Size consistency of a 2-RDM bound: two C–C π bonds of ethynol with its C1–C2–O angle at 120°, far from a copy

A. Ethynol (C₂H₂O, SMILES C#CO, with its heavy atoms numbered from the left), with its C1–C2–O angle set to 120°. It lies in the xy plane. Bond lengths in Å: C1–C2 1.20. We keep 4 electrons in 4 localized RHF/def2-SVP orbitals, and freeze the other 18. Filled in the mean field: 1 = π(C1–C2), 2 = πz(C1–C2). Empty: 3 = π*(C1–C2), 4 = πz*(C1–C2).

B is a copy of A, with orbitals 5, 6, 7 and 8.

H = Σ h_pq E_pq + ½ Σ (pq|rs)(E_pq E_rs − δ_qr E_ps), where E_pq = a_p†a_q + b_p†b_q, and a and b annihilate up and down electrons. Our bounds are for this finite model, defined by these rounded integrals, with h_pq = h_qp, (pq|rs) = (qp|rs) = (rs|pq) and all others zero. All energies are in millihartree.
h11 = −1762, h22 = −1743, h33 = −1460, h44 = −1376, h55 = −1762, h66 = −1743, h77 = −1460, h88 = −1376, h13 = 10, h24 = 58, h57 = 10, h68 = 58
(11|11) = 501, (11|22) = 425, (11|33) = 465, (11|44) = 459, (22|22) = 493, (22|33) = 455, (22|44) = 474, (33|33) = 524, (33|44) = 456, (44|44) = 518, (55|55) = 501, (55|66) = 425, (55|77) = 465, (55|88) = 459, (66|66) = 493, (66|77) = 455, (66|88) = 474, (77|77) = 524, (77|88) = 456, (88|88) = 518
(12|12) = 20, (13|13) = 135, (14|14) = 28, (23|23) = 16, (24|24) = 124, (34|34) = 20, (56|56) = 20, (57|57) = 135, (58|58) = 28, (67|67) = 16, (68|68) = 124, (78|78) = 20
(11|13) = −61, (11|24) = −47, (22|13) = 27, (22|24) = 25, (33|13) = 34, (33|24) = 32, (44|13) = −31, (44|24) = −40, (55|57) = −61, (55|68) = −47, (66|57) = 27, (66|68) = 25, (77|57) = 34, (77|68) = 32, (88|57) = −31, (88|68) = −40
(12|14) = −11, (12|23) = 3, (12|34) = 17, (13|24) = 98, (14|23) = 14, (14|34) = −10, (23|34) = 5, (56|58) = −11, (56|67) = 3, (56|78) = 17, (57|68) = 98, (58|67) = 14, (58|78) = −10, (67|78) = 5

A and B are so far apart that they don't interact, but we treat them as one system, so N = 8. Does the error of a lower bound add over the two, and how cheaply can we bound the energy E of the lowest singlet to within 0.3, using no density matrix that covers a whole molecule? The variational 2-RDM (two-electron reduced density matrix) lower bound, or bootstrap, is a semidefinite program. Its unknowns are the one- and two-body moments (expectation values), and it minimizes ⟨H⟩ under conditions that the true state meets. The moments that it finds, the minimizer, need not be those of any state. They can be taken real, and averaged over spin rotations, the changes of orbitals' signs that leave H unchanged and a common phase of A's orbitals. We start with the sum rules ⟨N⟩ = 8, ⟨E_pq N⟩ = 8⟨E_pq⟩ and ⟨S²⟩ = 0, and with ⟨O†O⟩ ≥ 0 for every O that removes two electrons (the P condition), adds two (Q) or moves one (G). At each step we try further conditions, going on to larger ones, up to a limit, if none gains much. We shortlist them by their results, and from that list keep the cheapest that meets the target, or else the cheapest that gains at least three quarters as much as the best.

For orbital 1, say, α1 = a1†a1, β1 = b1†b1, α1′ = 1 − α1, n1 = E11, m1 = 2 − n1, S1 is its spin, and z1, s1 and d1 project on zero, single and double occupation. A configuration lists the number of electrons in each orbital. The upper bound comes from a trial state, here the lowest singlet eigenvector, at −8844.715. Its main configurations, with their weights rounded down, are 22002200 85.4%, 11112200 2.3%, 22001111 2.3%, 02202200 2.1%, 22000220 2.1%, 20022200 1.1%. Numbers are computed in floating point unless they are called proved. Proved bounds are rounded outwards. Unproved energies and gains can be off by 1 in their last digit, as we round them so that they add up. Working uses the printed numbers, an expectation value given without working uses the unrounded moments, and a 0 may be a small number rounded.

The best way to share the electrons is A with 4 electrons and spin 0, at −4422.3574, and B with 4 electrons and spin 0, at −4422.3574. On each alone, P, Q and G leave gaps of 2.859 and 2.859, which add up to 5.718. H has no terms that link A and B, so equally good minimizers can differ in the moments that do, and a difference or violation there may cost no energy.

Step 1. P, Q and G give −8850.668, which leaves a gap of 5.953. We show a few of the moments, rounded, in units of 10⁻⁴. We mostly pick ones that differ a lot from the trial state's, or that a test below depends on.
moment | meaning | trial state | minimizer
d4 | πz*(C1–C2) of A doubly occupied | 153 | 187
m5m6 | holes in π(C1–C2) of B times holes in πz(C1–C2) of B | 324 | 470
m5n7 | holes in π(C1–C2) of B times electrons in π*(C1–C2) of B | 1333 | 1516
S1·S6 | spin correlation of π(C1–C2) of A and πz(C1–C2) of B | 0 | −48
S3·S4 | spin correlation of π*(C1–C2) of A and πz*(C1–C2) of A | −94 | −122
S4·S8 | spin correlation of πz*(C1–C2) of A and πz*(C1–C2) of B | 0 | −82
E31E42 | electrons from π(C1–C2) of A to π*(C1–C2) of A and from πz(C1–C2) of A to πz*(C1–C2) of A | −2860 | −3065
Against the trial state, the minimizer changes the terms of H that move no electrons by +10.13. Among the others, it saves most on moving two electrons from π(C1–C2) of A and πz(C1–C2) of A to π*(C1–C2) of A and πz*(C1–C2) of A (−4.01), then two electrons from π(C1–C2) of B and πz(C1–C2) of B to π*(C1–C2) of B and πz*(C1–C2) of B (−4.01), then a pair from π(C1–C2) of A to π*(C1–C2) of A (−2.07).
With K = n3 + n4 + n7 + n8 electrons excited, ⟨K(K − 1)⟩/⟨K⟩ would be 1 for double excitations alone. It is 1.17 in the trial state and 1.50 in the minimizer, whose excitations come in larger bunches.

From the trial state to the minimizer, A's mean number of electrons goes 4.0000 → 4.0000, its variance 0.0000 → 0.0001 and its squared spin 0.0000 → 0.0006. A's energy changes by −2.9764, and B's by −2.9764.

At each step we separately build a bound on each molecule's own energy, and may reserve a numbered test for one of them, even if other kinds of test promise more. To find the other numbered tests, we scan thousands of simple inequalities at the minimizer, and pick a few that it breaks, favouring short ones with a large estimated gain.

(1) W = 8 S2·S4 + 5 S3·S4 vanishes unless πz*(C1–C2) of A has an unpaired electron. If only orbital 2 has one too, W ≥ −6, and if only 3 has, W ≥ −15/4. If both have, W is 13/4 in the quartet and −27/4 or ¼ in the doublets. So W ≥ −(27/4) s4.
⟨(27/4) s4 + 8 S2·S4 + 5 S3·S4⟩ = (27/4)(275) + 8(−188) + 5(−122) ≈ −258, which is impossible. The trial state gives 39.

(2) An odd number of electrons in π(C1–C2) of B, πz(C1–C2) of B and π*(C1–C2) of B leaves a net spin. With Y = m5 − m6 − n7 + 1 and T = S5 + S6 + S7 + 2 S8, Y + 2Tz is odd, so its square is at least 1, and averaging over rotations gives 3Y² + 4T² ≥ 3.
⟨Y²⟩ = ⟨1 + 3 m5 − m6 − n7 + 2 z5 + 2 z6 + 2 d7 − 2 m5m6 − 2 m5n7 + 2 m6n7⟩ = 10000 + 3(917) − 658 − 924 + 2(308) + 2(167) + 2(288) − 2(470) − 2(1516) + 2(432) = 9587
⟨T²⟩ = ⟨¾ s5 + ¾ s6 + ¾ s7 + 3 s8 + 2 S5·S6 + 2 S5·S7 + 4 S5·S8 + 2 S6·S7 + 4 S6·S8 + 4 S7·S8⟩ = ¾(301) + ¾(324) + ¾(348) + 3(275) + 2(−110) + 2(−195) + 4(76) + 2(73) + 4(−188) + 4(−122) ≈ 155
⟨3Y² + 4T² − 3⟩ = 3(9587) + 4(155) − 30000 = −619, which is impossible. The trial state gives 352. Mixing in 619/971 ≈ 64% of the trial state would repair it, so alone it can close at most that much of the gap.

(3) Let F be the part of H on molecule A.
Diagonalizing it for each number of electrons and spin that can occur there, and rounding down to eighths, shows that F is at least: (0, 0) 0, (1, ½) −1762.375, (2, 0) −3079.5, (2, 1) −3112.5, (3, ½) −3982.875, (3, 3/2) −3797.125, (4, 0) −4422.375, (4, 1) −4204.625, (4, 2) −3950, (5, ½) −4163.75, (5, 3/2) −3863.25, (6, 0) −3405.75, (6, 1) −3361.75, (7, ½) −2144.875, (8, 0) −396.
With X = n1 + n2 + n3 + n4 − 4 and T = S1 + S2 + S3 + S4, it follows that F ≥ L = −4424 − 62 X + 257 X² + 79 T². This is a subsystem constraint.
As plain numbers, the minimizer has ⟨F⟩ = −4425.33, ⟨X⟩ = 0, ⟨X²⟩ = 0.0001 and ⟨T²⟩ = 0.0006, so ⟨F − L⟩ = −4425.33 + 4424 + 62(0) − 257(0.0001) − 79(0.0006) ≈ −1.4, which is impossible. The trial state gives 1.64. So alone it can close at most 1.4/3.04 ≈ 46% of the gap.

Erdahl's T1 condition is ⟨O†O + OO†⟩ ≥ 0 for any sum O of products of three annihilators. The three-body terms cancel. T2 is like T1, but for products of a creator followed by two annihilators. Braces limit O to some orbitals. Three sets in braces give the orbitals for each of O's three factors. Doublet or quartet limits O to that spin.
A condition's cost is its number of Lagrange multipliers: one for an equation or inequality, and r(r + 1)/2 for each spin block with r rows, which makes 6304 for P, Q and G. Its least eigenvalue is that of its matrix at the current minimizer, in the moments' units, with a row for each distinct product of operators. Its gain is the rise in the bound when we add it and solve again.
We usually include T1 or T2 on one whole molecule, drawn at random. To search for good orbitals for another condition, we estimate the gains of many choices, solve with up to three of the most promising, and list the best. Other candidates may just take the orbitals of a numbered test. In all we solve with 11 conditions, and list 8.
condition | cost | least eigenvalue | gain
(2) alone | 1 | – | 0.087
(3) alone | 1 | – | 1.347
T2 on {1,2} | 39 | 77 | 0.000
quartet T1 on {1,2,3,4,6} | 55 | −10 | 0.149
T1 on {3}{1,2,4}{1,2,3,4} | 84 | −60 | 1.137
(1) for every choice of orbitals | 336 | – | 0.223
T2 on {2,4}†{2,3}{1,2,3,4} | 355 | −73 | 1.041
T2 on {1,2,3,4} | 2380 | −105 | 2.422
We keep T2 on {1,2,3,4}, and the gap falls to 3.531.

Step 2. The unit is now 10⁻⁵.
moment | meaning | trial state | minimizer
d8 | πz*(C1–C2) of B doubly occupied | 1527 | 1882
m5n7 | holes in π(C1–C2) of B times electrons in π*(C1–C2) of B | 13327 | 15174
m6n8 | holes in πz(C1–C2) of B times electrons in πz*(C1–C2) of B | 8699 | 10109
n3n8 | electrons in π*(C1–C2) of A times electrons in πz*(C1–C2) of B | 502 | 7693
E75E86 | electrons from π(C1–C2) of B to π*(C1–C2) of B and from πz(C1–C2) of B to πz*(C1–C2) of B | −28596 | −30692
⟨K(K − 1)⟩/⟨K⟩ is 2.95, against 1.17 in the trial state.

A's mean number of electrons goes 4.0000 → 4.0020, its variance 0.0000 → 0.0001 and its squared spin 0.0000 → 0.0006. A's energy changes by −0.807, and B's by −2.724.

(4) The spin of πz*(C1–C2) of B can't pair fully with πz(C1–C2) of B and π*(C1–C2) of B at once. They have spin j ≤ 1, and its product with a spin ½ is at least −(j + 1)/2. So S8·(S6 + S7) ≥ −s8.
⟨s8 + S6·S8 + S7·S8⟩ = 2728 + (−1872) + (−1198) = −342, which is impossible. The trial state gives 153.

(5) X = m5 + m6 − n7 − n8, or 4 less the electrons in molecule B, takes integer values, so X² ≥ X.
⟨X⟩ = ⟨m5 + m6 − n7 − n8⟩ = 9243 + 6641 − 9189 − 6492 = 203
⟨X²⟩ = ⟨m5 + m6 + n7 + n8 + 2 z5 + 2 z6 + 2 d7 + 2 d8 + 2 m5m6 − 2 m5n7 − 2 m5n8 − 2 m6n7 − 2 m6n8 + 2 n7n8⟩ = 9243 + 6641 + 9189 + 6492 + 2(3085) + 2(1662) + 2(2883) + 2(1882) + 2(4856) − 2(15174) − 2(4826) − 2(4436) − 2(10109) + 2(4399) = 9
⟨½X(X − 1)⟩ = ½(9) − ½(203) = −97, which is impossible. The trial state gives 0.

(6) This tests the amplitude for moving a pair from π(C1–C2) of B to πz(C1–C2) of B with the T1 operators u = a6b6a8 and v = a5b5a8, writing (u,v) for ⟨u†v + vu†⟩.
(u,u) = ⟨α6β6α8 + α6′β6′α8′⟩ = ⟨½ n8 + z6 − ½ m6n8⟩ = ½(6492) + 1662 − ½(10109) = −146.5, which is already impossible
(v,v) = ⟨α5β5α8 + α5′β5′α8′⟩ = ⟨½ n8 + z5 − ½ m5n8⟩ = ½(6492) + 3085 − ½(4826) = 3918
(u,v) = ⟨a6†b6†b5a5⟩ = ⟨½ E65²⟩ = ½(1351) = 675.5
For O = 8u − v, (O,O) = 64(−146.5) + 3918 − 16(675.5) = −16266, which is impossible. The trial state gives 1894.

We can ask that a few orbitals have a positive reduced density matrix, with only the electron numbers and spins that the other orbitals can complete. Its higher moments are new unknowns, shared with any other condition on those orbitals. A density matrix has a row for each allowed state. Higher moments are chosen to make the least eigenvalue as large as possible, even where kept conditions share them.
We solve with 14 conditions, and list 10.
condition | cost | least eigenvalue | gain
(5) alone | 1 | – | 0.071
(6) alone | 1 | – | 0.096
T2 on {1,2} | 39 | 857 | 0.000
T2 on {6,8}†{5,7}{5,7} | 39 | −621 | 0.329
quartet T1 on {4,5,6,7,8} | 55 | −82 | 0.083
T1 on {5}{5,7,8}{6,7,8} | 72 | −549 | 1.093
density matrix of {6,7,8} | 105 | −23 | 0.498
density matrices of {5,6,8}, {5,7,8} and {6,7,8} | 315 | −33 | 1.057
(6) for every choice of orbitals | 336 | – | 0.166
T2 on {5,6,7,8} | 2380 | −1101 | 2.589
We keep T2 on {5,6,7,8}, and the gap falls to 0.942.

Step 3. The unit is now 10⁻⁴.
moment | meaning | trial state | minimizer
m1m5 | holes in π(C1–C2) of A times holes in π(C1–C2) of B | 71 | 10
m1n7 | holes in π(C1–C2) of A times electrons in π*(C1–C2) of B | 71 | 14
n3m5 | electrons in π*(C1–C2) of A times holes in π(C1–C2) of B | 71 | 14
E31E42 | electrons from π(C1–C2) of A to π*(C1–C2) of A and from πz(C1–C2) of A to πz*(C1–C2) of A | −2860 | −2923
E75E86 | electrons from π(C1–C2) of B to π*(C1–C2) of B and from πz(C1–C2) of B to πz*(C1–C2) of B | −2860 | −2923

A's mean number of electrons goes 4.0000 → 4.0000, its variance 0.0000 → 0.0000 and its squared spin 0.0000 → 0.0012. A's energy changes by −0.471, and B's by −0.471.

T2′ extends T2 by letting each of its two squares add its own single annihilators, on any of the same orbitals, to O.
We solve with 31 conditions, and list 12. From a long list like this one we also drop some at random, but never the best of all.
condition | cost | least eigenvalue | gain
T2 on {1,2} | 39 | 88 | 0.000
T1 on {5}{5,7,8}{6,7,8} | 72 | −0.54 | 0.001
T1 on {1,2,3,4} | 220 | −1.7 | 0.017
T2′ on {1,2,3} | 606 | 0.33 | 0.000
density matrix of {2,6,7,8} | 945 | −0.19 | 0.004
T1 on {1,3,5,6,7,8} | 2695 | −2.8 | 0.017
T2′ on {1,2,3,4} | 2928 | −2.2 | 0.023
T1 on {1,2,4,5,6,7,8} | 6958 | −2.2 | 0.020
T2′ on {1,2,3,4}†{1,2,3,4,5,7}{1,2,3,4,5,7} | 14076 | −7.6 | 0.023
all of T1 | 15792 | −2.8 | 0.035
T2 on {1,2,3,4,5,6,8}†{1,2,3,4,5,7}{1,2,3,4,5,7,8} | 67494 | −31 | 0.003
T2′ on {1,2,3,4,5,6,7} | 74781 | −46 | 0.028
The last addition has cut the gain of T1 on {5}{5,7,8}{6,7,8} from 1.093 to 0.001. We keep all of T1, and the gap falls to 0.907.

In one more step we solve with 3 conditions, but the one that we would keep narrows the gap by under 1%. We stop without it.

In place of our additions, the density matrices of {1,2,3,4} and {5,6,7,8} would treat each molecule exactly, cost 1890 and leave 0.000. Since H conserves A's number of electrons, we could also fix it with further sum rules, and take the least of the bounds for all possible numbers. For those nearest the trial state's, P, Q and G alone then give −8152.549 for 3, −8850.611 for 4 and −8152.549 for 5.

Our three additions cost 20552, and fall short of the target. Leaving out each addition in turn would lose 0.943, 0.943 and 0.035. For comparison, P, Q and G would leave 2.692 with all of T1 at a cost of 15792, or 0.873 with all of T2′ at a cost of 164856.

For the conditions that we kept, the Lagrange multipliers write H as a constant plus terms with nonnegative expectation values (a sum-of-squares certificate, too long to print). Rounding them and the trial state, checking in exact arithmetic and rounding the result outwards proves −8845.622 ≤ E ≤ −8844.714.
Evaluating the certificate in the trial state shows where the remaining gap is, rounded so as to add up: 0.619 in G, 0.142 in T2 on {1,2,3,4}, 0.141 in T2 on {5,6,7,8} and 0.005 in all of T1. The other conditions have under 0.001 each.